Glauber dynamics of a lattice gas on the diamond chain

Every site of the diamond chain (each hub site has 4 slanted bonds; each side site has 2 slanted bonds and 1 vertical bond) has a particle (●) or none (○). A configuration's weight has a factor 3 per slanted bond with both ends occupied, 3/2 per vertical bond with both ends occupied and 3 per particle on side sites. At rate 1 each site is redrawn given the rest. Bound the generator's least nonzero decay rate Δ, for all large periodic systems whose length is a multiple of 6 cells.

All bounds and ranges are rounded outwards (lower limits down, upper ones up). The percentage width comes from the printed bounds.

Dobrushin's bound. A one-site difference between two coupled copies heals at rate 1. It spreads to a neighbour no faster than its influence, the total variation by which it changes that neighbour's law. So Δ ≥ 1 − Σ influence. Throughout, outside neighbours are treated as independent, even if shared or adjacent, which only adds cases. A site's law, as one neighbour (the partner) changes, with one row for each value of its odds:
other neighbours | odds ●:○ without the partner | P(●) if the partner is ●, ○ | influence
hub site, slanted bond:
slanted ●●● | 27:1 | 81/82, 27/28 | 27/1148
slanted ●●○ | 9:1 | 27/28, 9/10 | 9/140
slanted ●○○ | 3:1 | 9/10, 3/4 | 3/20
slanted ○○○ | 1:1 | 3/4, 1/2 | 1/4
side site, slanted bond:
slanted ●, vertical ● | 27:2 | 81/83, 27/29 | 108/2407
slanted ●, vertical ○ | 9:1 | 27/28, 9/10 | 9/140
slanted ○, vertical ● | 9:2 | 27/29, 9/11 | 36/319
slanted ○, vertical ○ | 3:1 | 9/10, 3/4 | 3/20
side site, vertical bond:
slanted ●● | 27:1 | 81/83, 27/28 | 27/2324
slanted ●○ | 9:1 | 27/29, 9/10 | 9/290
slanted ○○ | 3:1 | 9/11, 3/4 | 3/44
Here 1 − max(4·0.15, 2·1/4 + 1·3/44) gives Δ ≥ 2/5.

Pairs. Minus the generator is a sum H of projectors hₓ = 1 − (conditional average over site x), which commute unless adjacent, so H² ≥ H + Σ{h,h′} over bonds. Also {h,h′} ≥ −c(th + h′/t) for any t > 0, with c the two sites' maximal correlation given the rest. The largest distinct values:
bond | their odds without each other | joint weights | c²
slanted | 3:1, 9:2 | [[81,6], [9,2]] | 108²/(87·11·90·8) = 27/1595
slanted | 3:1, 3:1 | [[27,3], [3,1]] | 18²/(30·4·30·4) = 9/400
slanted | 1:1, 9:2 | [[27,2], [9,2]] | 36²/(29·11·36·4) = 9/319
slanted | 1:1, 3:1 | [[9,1], [3,1]] | 6²/(10·4·12·2) = 3/80
vertical | 27:1, 3:1 | [[243,54], [6,2]] | 162²/(297·8·249·56) = 0.000792
vertical | 9:1, 9:1 | [[243,18], [18,2]] | 162²/(261·20·261·20) = 0.000963
vertical | 9:1, 3:1 | [[81,18], [6,2]] | 54²/(99·8·87·20) = 0.00212
vertical | 3:1, 3:1 | [[27,6], [6,2]] | 18²/(33·8·33·8) = 9/1936
So c ≤ 0.1937 on slanted bonds and 3/44 on vertical bonds. Then weighting hub and side sites 4:3 multiplies each term by the neighbour's weight over the site's, and 1 − max(3·0.1937, (8/3)·0.1937 + 1·3/44) gives Δ ≥ 0.415.

The coefficient of h may depend on the other sites, which h leaves alone. An exact check shows {h,h′} + ah + a′h′ ≥ 0 with these a, listed by the site's odds without its partner, for partner ●, ○:
hub site, slanted bond: 27:1 → 0.05, −0.08; 9:1 → 0.09, −0.11; 3:1 → 0.21, −0.14; 1:1 → 0.63, 0.05
side site, slanted bond: 27:2 → 0.08, −0.03; 9:1 → 0.12, −0.05; 9:2 → 0.17, 0.02; 3:1 → 0.3, 0.13
side site, vertical bond: 27:1 → 0.03, −0.05; 9:1 → 0.05, −0.06; 3:1 → 0.15, −0.07
Over its bonds, a site's a add up, for example, to 4·0.05 = 0.2 amid slanted ●●●● (hub); −0.08 + 3·0.09 = 0.19 amid slanted ●●●○ (hub); −2·0.11 + 2·0.21 = 0.2 amid slanted ●●○○ (hub); −3·0.14 + 0.63 = 0.21 amid slanted ●○○○ (hub); 2·0.08 + 0.03 = 0.19 amid slanted ●●, vertical ● (side); −0.03 + 0.17 + 0.05 = 0.19 amid slanted ●○, vertical ● (side); −0.05 + 0.3 − 0.06 = 0.19 amid slanted ●○, vertical ○ (side); 2·0.02 + 0.15 = 0.19 amid slanted ○○, vertical ● (side). The largest possible sum is 0.21, so Δ ≥ 0.79.

Clusters. A semidefinite program shares the products in H² among the bonds and the connected sets of k sites, so that each set's Σb{h,h′} + Σah is ≥ 0 for every boundary. Then Δ ≥ 1 − Σa, summed over the sets that contain a site.
k | shapes | boundary cases | Δ ≥ (each a constant) | Δ ≥ (each a depends on the neighbours) | unknowns in the latter | seconds
2 | 2 | 22 | 0.417 | 0.821 | 22 | 0.01
3 | 3 | 81 | 0.582 | 0.874 | 76 | 0.09
4 | 3 | 148 | 0.720 | 0.8835 | 114 | 1
5 | 5 | 364 | 0.796 | 0.8892 | 189 | 20
Without the positive products of non-neighbours, k = 5 gives 0.869.

Upper bound. Δ ≤ ⟨H²⟩/⟨H⟩ for any test function. Take Σεₓuₓ, with u = 1, 0 on ●, ○ and ε of one sign, of size 2:1 on hub and side sites. With dₓ = hₓuₓ, the ratio is 1 + 2Σ_bonds Re(ε*ε′)⟨dd′⟩/Σ_sites |ε|²⟨d²⟩. Each average lies between its extremes over all boundary conditions of a surrounding patch:
patch | ⟨d²⟩ hub | ⟨d²⟩ side | ⟨dd′⟩ slanted | ⟨dd′⟩ vertical | Δ ≤
6 sites (0.01 s) | 0.0144 to 0.0174 | 0.0249 to 0.0293 | −0.000962 to −0.000685 | −0.000518 to −0.000327 | 0.910
10 sites (0.02 s) | 0.01451 to 0.01462 | 0.02504 to 0.02508 | −0.000702 to −0.000689 | −0.000332 to −0.00033 | 0.8925
14 sites (0.05 s) | 0.01452 to 0.014522 | 0.025047 to 0.025049 | −0.00069 to −0.000689 | −0.000331 to −0.00033 | 0.8921
20 sites (1 s) | 0.01452 to 0.014521 | 0.025047 to 0.025048 | −0.00069 to −0.000689 | −0.000331 to −0.00033 | 0.8920
Per cell, the last is 1 + (−16·0.000689 − 2·0.00033)/(4·0.014521 + 2·0.025048). So 0.8892 ≤ Δ ≤ 0.8920, a width of 0.31% of the upper bound.